Handy–Bessis bounds for the potential 2x³ − 6x on x > 0

A particle is held in x > 0 by a hard wall, where ψ = 0. It has H = p² + V, with V = 2x³ − 6x and ħ = 2m = 1. Bound the lowest level, E₀.

Bounds, including derived ones, are rounded outwards (lower ones down, upper ones up). Widths and widening factors come from the printed numbers.

The lowest state has no node, so μₜ = ∫xᵗψ dx are the moments of a positive measure. For a test function h, (H − E)h = R with
  R = −h″ + (2x³ − 6x − E)h.
At E = E₀, ∫Rψ dx = −σh(0), where σ = |ψ′| at x = 0. Taking h = xᵗ gives
  2μₜ₊₃ − 6μₜ₊₁ − Eμₜ − t(t − 1)μₜ₋₂ + σδₜ₀ = 0
With μ₀ = 1, in terms of E, μ₁, μ₂ and μ₃,
  σ = E + 6μ₁ − 2μ₃
  μ₄ = 0.5Eμ₁ + 3μ₂
  μ₅ = 1 + 0.5Eμ₂ + 3μ₃
  μ₆ = 3μ₁ + 1.5Eμ₁ + 9μ₂ + 0.5Eμ₃

Their Hankel matrix must be positive, also when weighted by x. For instance,
  μ₂μ₄ − μ₃² = 0.5Eμ₁μ₂ + 3μ₂² − μ₃² ≥ 0
  μ₃μ₅ − μ₄² = μ₃ − 0.25E²μ₁² − 3Eμ₁μ₂ − 9μ₂² + 0.5Eμ₂μ₃ + 3μ₃² ≥ 0
Where that fails, some h has R > 0 and is not negative at a wall, which the integral above forbids at E₀. At E = −3,
  h = x³ − 6x² + 10x + 0.3
  h″ = 6x − 12
  R = 2x⁶ − 12x⁵ + 14x⁴ + 39.6x³ − 78x² + 22.2x + 12.9
R is positive for x > 0, with minimum 0.36 at x ≈ 1.10. As h > 0 too, the local energy E + R/h exceeds E, and E₀ > −3 (Barta).
At E = 0,
  h = x⁵ − 8x⁴ + 21x³ − 17.4x² − 1.4x + 0.1
  h″ = 20x³ − 96x² + 126x − 34.8
  R = 2x⁸ − 16x⁷ + 36x⁶ + 13.2x⁵ − 128.8x⁴ + 84.6x³ + 104.4x² − 126.6x + 34.8
R is positive for x > 0, with minimum 0.29 at x ≈ 0.606. Here h(0) = 0.1, and h changes sign at x ≈ 0.0463 and 2.06. Kept only where h < 0, so that hR < 0, the test function is a trial state of energy below E, so E₀ < 0.
The table has the best bounds found as more moments are used, each with an exactly checked h. Diagonalization guides the search for E. The interval's width is relative to the first excitation energy, E₁ − E₀ ≈ 6.55.

moments up to | matrix size | E₀ | width | seconds
x⁴ | 3 | ≥ −4.1 | — | 0.03
x⁶ | 4 | ≥ −2.5 | — | 0.04
x⁸ | 5 | [−2.0, −0.2] | 0.27 | 0.04
x¹⁰ | 6 | [−1.26, −0.69] | 0.087 | 0.05
x¹² | 7 | [−1.22, −1.086] | 0.020 | 0.06
x¹⁴ | 8 | [−1.122, −1.087] | 0.0053 | 0.07
x¹⁶ | 9 | [−1.122, −1.1139] | 0.0012 | 0.08
x²⁰ | 11 | [−1.11577, −1.11546] | 4.7×10⁻⁵ | 0.1
x²⁴ | 13 | [−1.1155854, −1.1155768] | 1.3×10⁻⁶ | 0.2
x²⁸ | 15 | [−1.11558183, −1.11558146] | 5.6×10⁻⁸ | 0.2

With moments up to x¹⁰: leaving out the matrix weighted by x widens the interval to [−1.26, −0.56], by a factor of 1.2. Any positive factor may multiply both the measure and the test function, which changes the recursion. With moments up to x¹⁰, and factors scaled to the diagonalized state's size:

factor | E₀ | width
exp(−0.6x) | [−1.41, −0.90] | 0.078
exp(−1.4x) | [−1.34, −0.97] | 0.056
exp(−4x) | [−1.56, −1.00] | 0.085
exp(−0.2x²) | [−1.27, −1.01] | 0.040
exp(−0.6x²) | [−1.141, −1.076] | 0.0099
exp(−1.5x²) | [−1.29, −0.94] | 0.053

With the factor exp(−0.6x²),
  R = −h″ + 2.4xh′ + (2x³ − 1.44x² − 6x + 1.2 − E)h
  2μₜ₊₃ − 1.44μₜ₊₂ − 6μₜ₊₁ + [1.2(2t + 1) − E]μₜ − t(t − 1)μₜ₋₂ + σδₜ₀ = 0
At E = −1.15,
  h = x⁷ − 11x⁵ − 5x⁴ + 40x³ − x² + 64.2x + 0.05
  h′ = 7x⁶ − 55x⁴ − 20x³ + 120x² − 2x + 64.2
  h″ = 42x⁵ − 220x³ − 60x² + 240x − 2
  R = 2x¹⁰ − 1.44x⁹ − 28x⁸ + 24.99x⁷ + 153.2x⁶ − 229.45x⁵ − 169.91x⁴ + 515.652x³ − 332.422x² + 64.65x + 2.1175
R is positive for x > 0, with minimum 0.13 at x ≈ 0.593. Also h > 0, so E₀ > −1.15.
At E = −1.06,
  h = x⁷ − 10x⁶ + 32x⁵ − 30x⁴ − 9.2x² − 35.6x + 0.05
  h′ = 7x⁶ − 60x⁵ + 160x⁴ − 120x³ − 18.4x − 35.6
  h″ = 42x⁵ − 300x⁴ + 640x³ − 360x² − 18.4
  R = 2x¹⁰ − 21.44x⁹ + 72.4x⁸ − 27.02x⁷ − 315.4x⁶ + 575.92x⁵ − 113.752x⁴ − 533.436x³ + 508.576x² − 166.196x + 18.513
R is positive for x > 0, with minimum 0.16 at x ≈ 1.00. Here h(0) = 0.05, and h changes sign at x ≈ 0.00140 and 2.66, so E₀ < −1.06.

moments up to | E₀ with this factor | width | seconds
x⁴ | ≥ −2.3 | — | 0.03
x⁶ | [−2.2, −0.2] | 0.31 | 0.03
x⁸ | [−1.28, −0.95] | 0.050 | 0.04
x¹⁰ | [−1.141, −1.076] | 0.0099 | 0.05
x¹² | [−1.122, −1.1131] | 0.0014 | 0.05
x¹⁴ | [−1.11588, −1.1146] | 2.0×10⁻⁴ | 0.07
x¹⁶ | [−1.11571, −1.115554] | 2.4×10⁻⁵ | 0.07
x²⁰ | [−1.1155839, −1.11558148] | 3.7×10⁻⁷ | 0.1
x²⁴ | [−1.11558180, −1.11558176] | 6.1×10⁻⁹ | 0.2

Let E* be the lowest level for V = 2x³ − 3x. With test functions exp(−0.6x²) h,
  R = −h″ + 2.4xh′ + (2x³ − 1.44x² − 3x + 1.2 − E)h
  2μₜ₊₃ − 1.44μₜ₊₂ − 3μₜ₊₁ + [1.2(2t + 1) − E]μₜ − t(t − 1)μₜ₋₂ + σδₜ₀ = 0
  σ = −1.2 + E + 3μ₁ + 1.44μ₂ − 2μ₃
  μ₄ = −1.8μ₁ + 0.5Eμ₁ + 1.5μ₂ + 0.72μ₃
  μ₅ = (1250 − 1620μ₁ + 450Eμ₁ − 2400μ₂ + 625Eμ₂ + 2523μ₃)/1250
At E = 1.8,
  h = x⁵ − 4.8x⁴ + 5.5x³ − 1.8x² + 8x + 0.02
  h′ = 5x⁴ − 19.2x³ + 16.5x² − 3.6x + 8
  h″ = 20x³ − 57.6x² + 33x − 3.6
  R = 2x⁸ − 11.04x⁷ + 14.912x⁶ + 14.28x⁵ − 41.108x⁴ + 10.22x³ + 26.0112x² − 18.66x + 3.588
R is positive for x > 0, with minimum 0.053 at x ≈ 0.452. Also h > 0, so E* > 1.8.
At E = 2.4,
  h = x³ − 1.6x² − 1.6x + 0.02
  h′ = 3x² − 3.2x − 1.6
  h″ = 6x − 3.2
  R = 2x⁶ − 4.64x⁵ − 3.896x⁴ + 13.144x³ − 0.9888x² − 7.98x + 3.176
R is positive for x > 0, with minimum 0.093 at x ≈ 0.626. Here h(0) = 0.02, and h changes sign at x ≈ 0.0123 and 2.29, so E* < 2.4.
Moments up to x²⁴ put E* in [1.88396498, 1.88396500], and E* − E₀ in [2.99954674, 2.99954680].